Error bounds on the dipole moment μ_z of methylphosphine

Methylphosphine, CH₅P, has the SMILES CP, whose order numbers its heavy atoms. The conformer taken has these (x, y, z) in Å and their images under x → −x: C1 (0, 0.29, −0.66), P2 (0, 0.22, 1.18), H on C1 (−0.88, 0.84, −1.00), H on C1 (0, −0.69, −1.14), H on P2 (−1.04, −0.75, 1.31). Ĥ is the Coulomb Hamiltonian of 8 electrons (18 more are frozen) in 8 orbitals: 8a′² 3a″² 9a′² 10a′² of Hartree–Fock (RHF) in cc-pVDZ, and the span of their 4 most occupied MP2 natural virtuals. Its rounded integrals define a finite-basis problem, not the continuum one. Energies are in mEh, with totals counted from E(RHF) = −381.509 Eh. The Fock levels are 8a′ −575 (50% on C1), 3a″ −488 (61% on H), 9a′ −481 (43% on C1), 10a′ −362 (82% on P2), 4a″ 322 (61% on P2), 11a′ 341 (59% on P2), 12a′ 550 and 13a′ 675. Percentages are uncertified weights of orbitals on atoms (all H together) and, below, of vectors in excitations i → a of the RHF determinant (only the largest are listed).

ψ is the lowest of 924 ¹A′ states (in Cs), and A is the dipole moment μ_z, Σqz over all charges q, about the centre of nuclear charge (in D). Operators are projected on these states. Enclose ⟨A⟩ in ψ from the means E, a and standard deviations σ, Δ of Ĥ, A in trial states φ: the normalized Møller–Plesset wavefunctions through a given order. A sharp floor under the second level may be used. Bounds are rounded outwards. Widths are taken from the printed bounds; other table entries, intermediate steps and diagnostics use unrounded values.

As an exception, ratios quoted in the text come from the printed numbers. Bounds on sin θ and the margin after ± are rounded up, and the worst-case cos θ down.

The one-electron matrix of A has the rounded eigenvalues −5.58, −3.72, −3.14, −1.44, 0.06, 3.05, 5.63, 7.96, and the frozen electrons add −5.66. Filling the unrounded ones from either end with 4 pairs gives A₋ = −33.5 ≤ A ≤ A₊ = 27.8. Shell by shell, RHF gives −5.664 (frozen electrons) + 2×5.752 (8a′) − 2×1.475 (3a″) + 2×1.396 (9a′) − 2×3.351 (10a′) ≈ −1.02. The determinant's Δ² = 2×2.32² (10a′ → 11a′) + 2×2.22² (9a′ → 11a′) + 2×1.56² (9a′ → 12a′) + 2×1.45² (10a′ → 12a′) + 2×1.06² (8a′ → 12a′) + 2×0.754² (10a′ → 13a′) + … ≈ 5.90², and its σ² = 246² is 8.4% 8a′² → 13a′², 8.1% 8a′² → 12a′² and 7.4% 9a′² → 11a′². The second ¹A′ level (93% 10a′ → 11a′), rounded down, is β = 395. A verified Cholesky factorization of Ĥ − β plus a rank-one term proves that only ψ lies below it (this step needs the whole matrix, and is not timed below).

Write ψ = φ cos θ + χ sin θ, with χ ⊥ φ. Any admixture of levels above β adds to the spread of φ's energy, so (Temple, Eckart) tan θ ≤ σ/(β − E), which for order 1 is 71.68/(395 + 39.9): at worst, sin θ = 0.1627 and cos θ = 0.9866. If B ⪰ 0 has mean b in φ, Cauchy–Schwarz gives ⟨B⟩ ≥ ⟨ψ|B|φ⟩²/b ≥ (b cos θ − Δ sin θ)²/b for a positive bracket (Weinhold). Here a = −1.04 and Δ = 5.554. For B = A + 33.5 the bracket is 32.46×0.9866 − 5.554×0.1627 = 31.12, so ⟨A⟩ ≥ −33.5 + 31.12²/32.46 ≈ −3.7. For B = 27.8 − A the bracket is 28.84×0.9866 − 5.554×0.1627 = 27.55, so ⟨A⟩ ≤ 27.8 − 27.55²/28.84 ≈ 1.5. Without Δ, the bound a ± (A₊ − A₋) sin θ = −1.04 ± 9.98 is 3.8 times as wide.

The same steps for each trial state, with the milliseconds taken to find it, give:
φ | dimension | ms | E | σ | a | Δ | sin θ ≤ | lower | upper
RHF | 1 | <0.1 | 0.0 | 246 | −1.02 | 5.90 | 0.529 | −15.1 | 12.0
order 1 | 87 | 0.9 | −39.9 | 71.7 | −1.04 | 5.55 | 0.163 | −3.7 | 1.5
order 2 | 625 | 2 | −43.4 | 27.2 | −1.07 | 5.48 | 0.0619 | −1.9 | −0.2
order 3 | 913 | 3 | −43.8 | 10.8 | −1.08 | 5.46 | 0.0246 | −1.37 | −0.79
order 4 | 924 | 3 | −43.9 | 4.29 | −1.08 | 5.45 | 0.00978 | −1.20 | −0.97
order 6 | 924 | 4 | −43.9 | 0.662 | −1.086 | 5.45 | 0.00151 | −1.103 | −1.069
order 8 | 924 | 5 | −43.9 | 0.0950 | −1.0859 | 5.45 | 0.000217 | −1.0883 | −1.0835

The RHF value, −1.02083, is first excluded by order 6, and order 8 proves that correlation in this space lowers ⟨A⟩ by 0.0626 to 0.0675 D. ⟨A⟩ is negative, as order 2 is the first to prove. The width at order 8 is 7.4% of 0.0651, the distance from RHF's −1.0208 to the uncertified true −1.0859.

Diagonalization (uncertified) gives E₀ = −43.91 and ⟨A⟩ = −1.08594, and locates the slack. For some of the trial states, the table compares the bound on sin θ that an exact E₀ would allow with the true value, and then shows what the error χ is made of and how much it changes ⟨A⟩:
φ | E − E₀ | Eckart's √((E − E₀)/(β − E₀)) | true sin θ | χ | unsigned cosine of χ and (A − a)φ | linear term, sin 2θ ⟨χ, Aφ⟩ | ⟨A⟩ − a
order 1 | 4.0 | 0.096 | 0.061 | 74% doubles | 0.070 | −0.048 | −0.048
order 2 | 0.55 | 0.036 | 0.023 | 60% doubles | 0.072 | −0.018 | −0.018
order 3 | 0.081 | 0.014 | 0.0087 | 52% doubles | 0.067 | −0.0064 | −0.0064
order 4 | 0.012 | 0.0053 | 0.0032 | 47% doubles | 0.061 | −0.0021 | −0.0021
order 6 | 0.00025 | 0.00076 | 0.00042 | 36% doubles | 0.053 | −0.00024 | −0.00024

At order 2, the bound on sin θ is 2.7 times the truth: it allows for an error only 439 above E₀, while the root-mean-square excitation is 1180. For order 2, (A − a)φ is 97% singles and χ mainly doubles, and taking the two as parallel overstates the linear term 14-fold.

With order 8's sin θ ≤ 0.000217, other observables are bounded too:
observable | range | RHF | a | Δ | lower | upper
inverse-distance sum at C1, Σ1/r over the active electrons, with r measured from the C1 nucleus (in a₀⁻¹) | [2.11, 5.22] | 3.4544 | 3.45523 | 0.493 | 3.45501 | 3.45545
spatial extent, Σr² over the 8 active electrons, about the centre of nuclear charge (in a₀²) | [53.5, 93.6] | 77.3956 | 77.2431 | 6.95 | 77.2400 | 77.2462

Varying C1–P2 (moving its two sides rigidly), with new orbitals, order 8 gives:
C1–P2 | β − E | σ | sin θ ≤ | range | a | Δ | lower | upper
1.60 Å | 465 | 0.0843 | 0.000182 | [−31, 23.1] | −1.4826 | 4.89 | −1.4845 | −1.4808
1.84 Å | 439 | 0.0950 | 0.000217 | [−33.5, 27.8] | −1.0859 | 5.45 | −1.0883 | −1.0835
2.20 Å | 336 | 0.202 | 0.000602 | [−36.7, 36] | −0.738 | 6.16 | −0.745 | −0.730

So ⟨A⟩ rises at each step from 1.60 Å to 2.20 Å.